Frustrating spins 1/2 on a triangulated polyhedron with 10 vertices

All 10 sites have spin s = 1/2. H = Σ J Sᵢ·Sⱼ over 24 bonds:
J = 1 on 1–2, 1–5, 1–8, 2–3, 2–9, 3–4, 3–5, 5–6, 6–7, 6–8, 8–9, 9–10
J = x on 2–4, 2–5, 2–8, 2–10, 4–5, 4–7, 4–10, 5–7, 5–8, 7–8, 7–10, 8–10
As x rises from 0, bound the first point x* at which the ground state's total spin changes.

Bounds are rounded outwards (lower ones down, upper ones up), and the intercepts and slopes of the states' lines are rounded up. Percentages come from the printed bounds.

Write H = A + xB. For x ≤ 0, Lieb–Mattis applies to the sublattices {1,3,6,9} and {2,4,5,7,8,10}, of spins 4×1/2 = 2 and 6×1/2 = 3, so S = 1. Let E be the lowest energy with S = 1, and F that of the other 5 sectors. Certified diagonalization (<0.1 s) gives, at x = 0:
S | multiplets | energy ≥ | slope ⟨B⟩ ≤
0 | 42 | −4.331 | 0.386
1 | 90 | −4.720 | 2.425
2 | 75 | −3.658 | 2.384
3 | 35 | −2.126 | 2.339
4 | 9 | 0.145 | 2.669
The one sector left out has energy ≥ 2.999.

Split B into solvable pieces, with S(…) summing spins:
  0.5 S(2,4,5)² ≥ 0.5×(1/2)×(3/2) = 0.375; likewise S(2,8,10)² and S(5,7,8)²
  0.5 S(4,7,10)² ≥ 0.5×(1/2)×(3/2) = 0.375
Subtract the squares' s(s+1) terms, 6×0.75 = 4.5. So B ≥ 3×0.375 + 0.375 − 4.5 = −3. By Weyl, F ≥ −4.331 − 3x while E's state at x = 0 gives E ≤ −4.719 + 2.425x, so x* ≥ 0.388/5.425 ≥ 0.0715.

E and F are concave, so they lie above their chords and below their states' lines ⟨A⟩ + x⟨B⟩. The spin holds while one of E's lines is under F's chords, and has changed once one of F's lines is under E's chords. A coarse scan first finds the spin changed at x = 0.5, so start there.
x = 0.5: E ≥ −3.853 with line −3.65 − 0.403x, and F ≥ −4.198 (S = 0) with line −4.26 + 0.125x.
  −4.719 + 2.425x minus F's chord is −0.388 at 0 and 0.6915 at 0.5, so x* ≥ 0.5×0.388/1.0795 ≥ 0.17.
  −4.26 + 0.125x minus E's chord is 0.46 at 0 and −0.3445 at 0.5, so x* ≤ 0.5×0.46/0.8045 ≤ 0.29.
x = 0.25: E ≥ −4.148 with line −4.678 + 2.125x, and F ≥ −4.249 (S = 0) with line −4.316 + 0.272x.
  −4.678 + 2.125x minus F's chord is −0.347 at 0 and 0.10225 at 0.25, so x* ≥ 0.25×0.347/0.44925 ≥ 0.1930.
  −4.316 + 0.272x minus E's chord is 0.404 at 0 and −0.1 at 0.25, so x* ≤ 0.25×0.404/0.504 ≤ 0.2004.
x = 0.195: E ≥ −4.2668 with line −4.6971 + 2.2071x, and F ≥ −4.2639 (S = 0) with line −4.3221 + 0.2991x.
  [0, 0.195] is safe: at worst, at 0.195, −4.266 < −4.264.
  −4.6971 + 2.2071x minus F's chord is −0.0028155 at 0.195 and 0.103675 at 0.25, so x* ≥ 0.195 + 0.055×0.0028155/0.1064905 ≥ 0.1964.
  −4.3221 + 0.2991x minus E's chord is 0.0030245 at 0.195 and −0.099325 at 0.25, so x* ≤ 0.195 + 0.055×0.0030245/0.1023495 ≤ 0.1967.

So 0.1964 ≤ x* ≤ 0.1967. The width is 0.15% of the lower end, and Weyl's bound reached 36% of that end. To first order in x, S = 0 would cross at (−4.331 + 4.72)/(2.425 − 0.386) ≈ 0.191. Classical spins start to cant near 0.129. Further diagonalization finds a ground state with S = 0 at x = 0.198 and 0.5; S = 1 at x = 1, 1.5, 2, 3, 5 and 10.